Sharing the field among bonds: the XYZ model in a field on a graph of five sites and six bonds

Each site has a spin ½ with Pauli matrices X, Y, Z, and a string is a product of these. Enclose the lowest eigenvalue E₀ of
  (a) H = −10X₁X₂ − 2Y₁Y₂ − Z₁Z₂ − 8X₁X₃ + Z₁Z₃ − 7X₂X₃ + Y₂Y₃ + 2Z₂Z₃ − 10X₂X₄ − 2Y₂Y₄ − Z₂Z₄ − 8X₃X₄ + Z₃Z₄ − 7X₃X₅ + Y₃Y₅ + 2Z₃Z₅ − 6Z₁ − 9Z₂ − 12Z₃ − 6Z₄ − 3Z₅
  (b) H = −4X₁X₂ + Y₁Y₂ − 4X₁X₃ − 2Y₁Y₃ − 4X₂X₃ − 2Y₂Y₃ + Z₂Z₃ − 2X₂X₄ + Y₂Y₄ − 2X₃X₄ − 3X₃X₅ − 2Z₁ − 2Z₂ − 8Z₃ − 2Z₄ − 8Z₅
  (c) H = −8X₁X₂ − 2Y₁Y₂ − 6X₁X₃ + 2Z₁Z₃ − 2X₂X₃ + Y₂Y₃ + 2Z₂Z₃ − 8X₂X₄ − 2Y₂Y₄ − 6X₃X₄ + 2Z₃Z₄ − 4X₃X₅ − Y₃Y₅ − 8Z₁ − 10Z₂ − 12Z₃ − 8Z₄ − 2Z₅
  (d) H = −3X₁X₂ − Y₁Y₂ − 5X₁X₃ − Z₁Z₃ − 5X₂X₃ − Y₂Y₃ + 2Z₂Z₃ − 3X₂X₄ − Y₂Y₄ − 5X₃X₄ − Z₃Z₄ − 4X₃X₅ + Y₃Y₅ + 2Z₃Z₅ − 8Z₁ − 2Z₂ − 2Z₃ − 8Z₄ − 2Z₅

Bounds are rounded outwards (lower ones down, upper ones up). Percentages come from the rounded numbers as printed.

(a) Giving each term its own lowest eigenvalue, E₀ ≥ −100. On one bond, ZZ = q = ±1 is conserved, so YY = −qXX and the second Z is q times the first. That leaves two anticommuting strings, so xXX + yYY + zZZ with fields −b and −b′ has the lowest level qz − √((x − qy)² + (b + qb′)²), listed below for q = 1 and then −1. Each site's field may be divided among its bonds so as to raise the total. Split H into the left sides of
  −10X₁X₂ − 2Y₁Y₂ − Z₁Z₂ − 3Z₁ − 3Z₂ ≥ min(−1 − √(8² + 6²), 1 − √(12² + 0²)) = −11
  −8X₁X₃ + Z₁Z₃ − 3Z₁ − 3Z₃ ≥ min(1 − √(8² + 6²), −1 − √(8² + 0²)) = −9
  −7X₂X₃ + Y₂Y₃ + 2Z₂Z₃ − 3Z₂ − 3Z₃ ≥ min(2 − √(8² + 6²), −2 − √(6² + 0²)) = −8
  −10X₂X₄ − 2Y₂Y₄ − Z₂Z₄ − 3Z₂ − 3Z₄ ≥ −11
  −8X₃X₄ + Z₃Z₄ − 3Z₃ − 3Z₄ ≥ −9
  −7X₃X₅ + Y₃Y₅ + 2Z₃Z₅ − 3Z₃ − 3Z₅ ≥ −8
So E₀ ≥ −56.

Both values of q tie on every bond, as these fields are tuned to make a product state exact. With ⟨Z⟩ = 1/3 and ⟨X⟩ = 2√2/3 on every site, ⟨H⟩ = −50·(8/9) + 4·(1/9) − 36·(1/3) = −56. The bounds meet, so E₀ = −56.

(b) Term by term, E₀ ≥ −48. Split H into the left sides of
  −4X₁X₂ + Y₁Y₂ ≥ min(−√(5² + 0²), −√(3² + 0²)) = −5
  −4X₁X₃ − 2Y₁Y₃ − 2Z₁ − (7/2)Z₃ ≥ min(−√(2² + (11/2)²), −√(6² + (3/2)²)) = −3√17/2
  −4X₂X₃ − 2Y₂Y₃ + Z₂Z₃ − 3Z₂ − (9/2)Z₃ ≥ min(1 − √(2² + (15/2)²), −1 − √(6² + (3/2)²)) = −1 − 3√17/2
  −2X₂X₄ + Y₂Y₄ + Z₂ − (3/2)Z₄ ≥ min(−√(3² + (1/2)²), −√(1² + (5/2)²)) = −√37/2
  −2X₃X₄ − (1/2)Z₄ ≥ min(−√(2² + (1/2)²), −√(2² + (1/2)²)) = −√17/2
  −3X₃X₅ − 8Z₅ ≥ min(−√(3² + 8²), −√(3² + 8²)) = −√73
So E₀ ≥ −6 − 7√17/2 − √37/2 − √73 ≥ −32.0163.

For an upper bound, take these blocks side by side (unnormalized, with Z = 1 on ↑):
  7|↑↑↑⟩ + 4|↑↑↓⟩ + 6|↑↓↑⟩ + 3|↑↓↓⟩ + 5|↓↑↑⟩ + 3|↓↑↓⟩ + 6|↓↓↑⟩ + 2|↓↓↓⟩ on sites 1, 2 and 3, with ⟨Z₁⟩ = 9/46, ⟨X₂⟩ = 45/46, ⟨Y₂⟩ = 0, ⟨Z₂⟩ = 7/92, ⟨X₃⟩ = ⟨X₂X₃⟩ = 73/92, ⟨Z₃⟩ = 27/46, ⟨X₁X₂⟩ = 89/92, ⟨X₁X₃⟩ = 71/92, ⟨Y₁Y₂⟩ = −11/92, ⟨Y₁Y₃⟩ = 5/92, ⟨Y₂Y₃⟩ = 11/92, ⟨Z₂Z₃⟩ = −5/92
  2|↑⟩ + |↓⟩ on site 4, with ⟨X₄⟩ = 4/5, ⟨Y₄⟩ = 0, ⟨Z₄⟩ = 3/5
  6|↑⟩ + |↓⟩ on site 5, with ⟨X₅⟩ = 12/37, ⟨Z₅⟩ = 35/37
A term's mean is the product of its parts' means in the blocks. This gives ⟨H⟩ = −4·(89/92) − 11/92 − 4·(71/92) − 2·(5/92) − 4·(73/92) − 2·(11/92) − 5/92 − 2·(45/46)·(4/5) − 2·(73/92)·(4/5) − 3·(73/92)·(12/37) − 2·(9/46) − 2·(7/92) − 8·(27/46) − 2·(3/5) − 8·(35/37) ≤ −28.2656.

Hence −32.0163 ≤ E₀ ≤ −28.2656, a gap of 13% of the trial energy's depth below the spectrum's mean (at 0). Numerically (uncertified) E₀ ≈ −28.6461, so the lower bound has 90% of the slack.

(c) Term by term, E₀ ≥ −86. Split H into the left sides of
  −8X₁X₂ − 2Y₁Y₂ − 4Z₁ − 4Z₂ ≥ min(−√(6² + 8²), −√(10² + 0²)) = −10
  −6X₁X₃ + 2Z₁Z₃ − 4Z₁ − 4Z₃ ≥ min(2 − √(6² + 8²), −2 − √(6² + 0²)) = −8
  −2X₂X₃ + Y₂Y₃ + 2Z₂Z₃ − 2Z₂ − 2Z₃ ≥ min(2 − √(3² + 4²), −2 − √(1² + 0²)) = −3
  −8X₂X₄ − 2Y₂Y₄ − 4Z₂ − 4Z₄ ≥ −10
  −6X₃X₄ + 2Z₃Z₄ − 4Z₃ − 4Z₄ ≥ −8
  −4X₃X₅ − Y₃Y₅ − 2Z₃ − 2Z₅ ≥ min(−√(3² + 4²), −√(5² + 0²)) = −5
So E₀ ≥ −44.

With ⟨Z⟩ = 1/2 and ⟨X⟩ = √3/2 on every site, ⟨H⟩ = −34·(3/4) + 6·(1/4) − 40·(1/2) = −44. The bounds meet, so E₀ = −44.

(d) Term by term, E₀ ≥ −57. Split H into the left sides of
  −3X₁X₂ − Y₁Y₂ − 3Z₁ − Z₂ ≥ min(−√(2² + 4²), −√(4² + 2²)) = −2√5
  −5X₁X₃ − Z₁Z₃ − 5Z₁ + (3/2)Z₃ ≥ min(−1 − √(5² + (7/2)²), 1 − √(5² + (13/2)²)) = 1 − √269/2
  −5X₂X₃ − Y₂Y₃ + 2Z₂Z₃ − 2Z₃ ≥ min(2 − √(4² + 2²), −2 − √(6² + 2²)) = −2 − 2√10
  −3X₂X₄ − Y₂Y₄ − Z₂ − 3Z₄ ≥ −2√5
  −5X₃X₄ − Z₃Z₄ + (3/2)Z₃ − 5Z₄ ≥ 1 − √269/2
  −4X₃X₅ + Y₃Y₅ + 2Z₃Z₅ − 3Z₃ − 2Z₅ ≥ min(2 − √(5² + 5²), −2 − √(3² + 1²)) = −2 − √10
So E₀ ≥ −2 − 4√5 − 3√10 − √269 ≥ −36.8324.

For an upper bound, take these blocks side by side:
  5|↑⟩ + 2|↓⟩ on site 1, with ⟨X₁⟩ = 20/29, ⟨Y₁⟩ = 0, ⟨Z₁⟩ = 21/29
  3|↑↑↑⟩ + |↑↑↓⟩ + 3|↑↓↑⟩ + |↑↓↓⟩ + 3|↓↑↑⟩ + |↓↑↓⟩ + 2|↓↓↑⟩ + |↓↓↓⟩ on sites 2, 3 and 4, with ⟨X₂⟩ = ⟨X₃⟩ = ⟨X₂X₃⟩ = 34/35, ⟨Y₂⟩ = ⟨Y₃⟩ = 0, ⟨Z₂⟩ = ⟨Z₃⟩ = ⟨Z₃Z₄⟩ = 1/7, ⟨Z₄⟩ = 27/35, ⟨X₂X₄⟩ = ⟨X₃X₄⟩ = 22/35, ⟨Y₂Y₃⟩ = 6/35, ⟨Y₂Y₄⟩ = −2/35, ⟨Z₂Z₃⟩ = −1/7
  3|↑⟩ + 2|↓⟩ on site 5, with ⟨X₅⟩ = 12/13, ⟨Y₅⟩ = 0, ⟨Z₅⟩ = 5/13
This gives ⟨H⟩ = −3·(20/29)·(34/35) − 5·(20/29)·(34/35) − (21/29)·(1/7) − 5·(34/35) − 6/35 + 2·(−1/7) − 3·(22/35) + 2/35 − 5·(22/35) − 1/7 − 4·(34/35)·(12/13) + 2·(1/7)·(5/13) − 8·(21/29) − 2·(1/7) − 2·(1/7) − 8·(27/35) − 2·(5/13) ≤ −32.6737.

Hence −36.8324 ≤ E₀ ≤ −32.6737, a gap of 13% of the trial energy's depth below the spectrum's mean (at 0). Numerically E₀ ≈ −33.4107, so the lower bound has 82% of the slack.